Casimir bounds for spins 2 on a gyroelongated triangular pyramid

All 7 sites have spin s = 2. H = Σ J Sᵢ·Sⱼ over 15 bonds:
J = 1 on 1–2, 1–3, 1–4, 1–5, 1–7, 2–3, 2–5, 2–6, 2–7, 3–4, 3–6, 3–7, 4–5, 4–6, 5–6
Bound E₀, the lowest of its 78,125 energies, by splitting H into solvable pieces.

Bounds are rounded outwards (lower ones down, upper ones up). Gaps, the slack and its shares come from the printed numbers.

If H is a sum of pieces, E₀ is at least the sum of their lowest eigenvalues. S(A) sums the spins on the sites A, so S(A)² = Σ s(s+1) + 2Σ Sᵢ·Sⱼ. Two such spins of sizes a and b, coupled to c (written a ⊗ b → c), have S(A)·S(B) = [c(c+1) − a(a+1) − b(b+1)]/2. Images are under the 6 symmetries generated by (2 3)(4 5) and (1 2 3)(4 5 6).

Minimizing each bond, E₀ ≥ −15×2×(2 + 1) = −90. That would need S₁·S(2,3,4,5,7) = −5×6 = −30, below its minimum −22.

A star is a site with some of its neighbours. A linear program shares the couplings among stars:
  0.5 S₁·S(2,3,4,5,7) ≥ −0.5×2×(10 + 1) = −11; likewise S₂·S(1,3,5,6,7) and S₃·S(1,2,4,6,7)
  0.5 S₄·S(1,3,5,6) ≥ −0.5×2×(8 + 1) = −9; likewise S₅·S(1,2,4,6) and S₆·S(2,3,4,5)
  0.5 S₇·S(1,2,3) ≥ −0.5×2×(6 + 1) = −7
Pairs in several pieces get their full J: 2×0.5 = 1 on 1–2, 1–4, 1–7, 4–5 (and pairs equivalent by symmetry). So E₀ ≥ −3×11 − 3×9 − 7 = −67. No weights do better: ⟨Sᵢ·Sⱼ⟩ = −14/3 on 1–2, 1–3, 1–7, 2–3, 2–7, 3–7; −4 on 1–4, 1–5, 2–5, 2–6, 3–4, 3–6; −5 on 4–5, 4–6, 5–6 obeys all such inequalities at this energy. But it makes S(1,2,3,7)² = 24 + 2×(−6×14/3) = −32, below its minimum 0.

Adding triangles and tetrahedra:
  0.5 S(1,2,3,7)² ≥ 0
  0.5 S(1,4,5)² ≥ 0; likewise S(2,5,6)² and S(3,4,6)²
Subtract the squares' s(s+1) terms, 6.5×6 = 39. So E₀ ≥ −39. Bicliques such as S(1,6)·S(2,3,4,5) gain nothing.

S(A)², S(B)² and S(A)·S(B) commute, so mixed pieces are solvable too, bonded or not:
  0.18 S₇·S(1…6) + 0.08 S(1…6)² is least at 2 ⊗ 2 → 0: 0.18×(−6) + 0.08×6 = −0.6
  0.3 S₁·S(2,3,4,5,7) + 0.06 S(2,3,4,5,7)² is least at 2 ⊗ 5 → 3: 0.3×(−12) + 0.06×30 = −1.8 [3 images]
  0.3 S₄·S(1,3,5,6) + 0.06 S(1,3,5,6)² is least at 2 ⊗ 5 → 3: 0.3×(−12) + 0.06×30 = −1.8 [3 images]
  −0.42 S₄·S(2,7) + 0.14 S(2,7)² is least at 2 ⊗ 3 → 5: −0.42×6 + 0.14×12 = −0.84 [3 images]
  −0.22 S₁·S₆ ≥ −0.22×2×2 = −0.88; likewise S₂·S₄ and S₃·S₅
Pairs in several pieces get their full J: 2×0.3 + 0.16 + 2×0.12 = 1 on 1–2, 1–4, 4–5; 0.16 + 4×0.12 − 0.22 − 0.42 = 0 on 1–6; 0.3 + 0.28 + 0.18 + 2×0.12 = 1 on 1–7; 0.18 + 2×0.12 − 0.42 = 0 on 4–7 (and pairs equivalent by symmetry). Subtract the squares' s(s+1) terms, 2.94×6 = 17.64. So E₀ ≥ −0.6 − 3×1.8 − 3×1.8 − 3×0.84 − 3×0.88 − 17.64 = −34.2.

Any state's mean energy bounds E₀ from above. A collinear state with 2, 3, 4 down frustrates 1–5, 1–7, 2–3, 3–4, 5–6 and gives −10×4 + 5×4 = −20. In a coupled state Sᵢ acts as gᵢS(A) (projection theorem), with g = 1 at first. Joining A to B adds the energy K times the product S(A)·S(B), where K = Σ J gᵢgⱼ over the bonds between them:
  Align S(1,6) to 4: g = 1/2.
  Align S(3,5) to 4: g = 1/2.
  S(1,6) with S(3,5), 4 ⊗ 4 → 4: product (20 − 20 − 20)/2 = −10, K = 4×1×(1/2)×(1/2) = 1, energy −10; g scales by 1/2 and 1/2.
  S(1,3,5,6) with S₄, 4 ⊗ 2 → 2: product (6 − 20 − 6)/2 = −10, K = 4×1×(1/4) = 1, energy −10; g scales by (20 − 10)/6 = 5/3 and −2/3.
  S(1,3,4,5,6) with S₂, 2 ⊗ 2 → 1: product (2 − 6 − 6)/2 = −5, K = 4×1×(5/12) = 5/3, energy −25/3; g scales by 1/2 and 1/2.
  S(1…6) with S₇, 1 ⊗ 2 → 1: product (2 − 2 − 6)/2 = −3, K = 2×1×(5/24) + 1×(1/2) = 11/12, energy −2.75.
So E₀ ≤ −2×10 − 25/3 − 2.75 = −373/12, with S = 1.

method | certified E₀ | relative gap to −32.254
15 bonds | ≥ −90.000 | 179%
+ 115 stars | ≥ −67.000 | 108%
+ 12 triangles and tetrahedra | ≥ −39.000 | 21%
+ 39 bicliques | ≥ −39.000 | 21%
13 pieces as above | ≥ −34.200 | 6.0%
SDP, ⟨O†O⟩ ≥ 0 for O linear in the spins (6 moments, <0.1 s) | ≥ −38.984 | 21%
SDP, O quadratic (56 moments, <0.1 s) | ≥ −32.967 | 2.2%
collinear | ≤ −20.000 | 38%
coupled | ≤ −31.083 | 3.6%
diagonalization (blocks ≤ 1260, 2 s) | −32.255 to −32.254 | 0

Uncertified ⟨Sᵢ·Sⱼ⟩, averaged over images, in one of the degenerate ground states (coupled state in brackets): −1.67 (−2.22) on 1–2, −2.52 (−2.36) on 1–4, −1.74 (−0.92) on 1–7, −2.31 (−2.50) on 4–5. The last split's slack, −32.254 + 34.2 = 1.946, divides among its pieces by how far their means in that state (from unrounded correlations) exceed their minima:
piece | mean | minimum | share with images
−0.42 S₄·S(2,7) + 0.14 S(2,7)² | −0.521 | −0.84 | 49%
−0.22 S₁·S₆ | −0.758 | −0.88 | 19%
0.3 S₄·S(1,3,5,6) + 0.06 S(1,3,5,6)² | −1.713 | −1.8 | 13%
0.18 S₇·S(1…6) + 0.08 S(1…6)² | −0.386 | −0.6 | 11%
0.3 S₁·S(2,3,4,5,7) + 0.06 S(2,3,4,5,7)² | −1.751 | −1.8 | 8%

Diagonalization finds S = 1 for the ground state. It puts other total spins, led by 0, above −32.047, so at least 0.207 higher.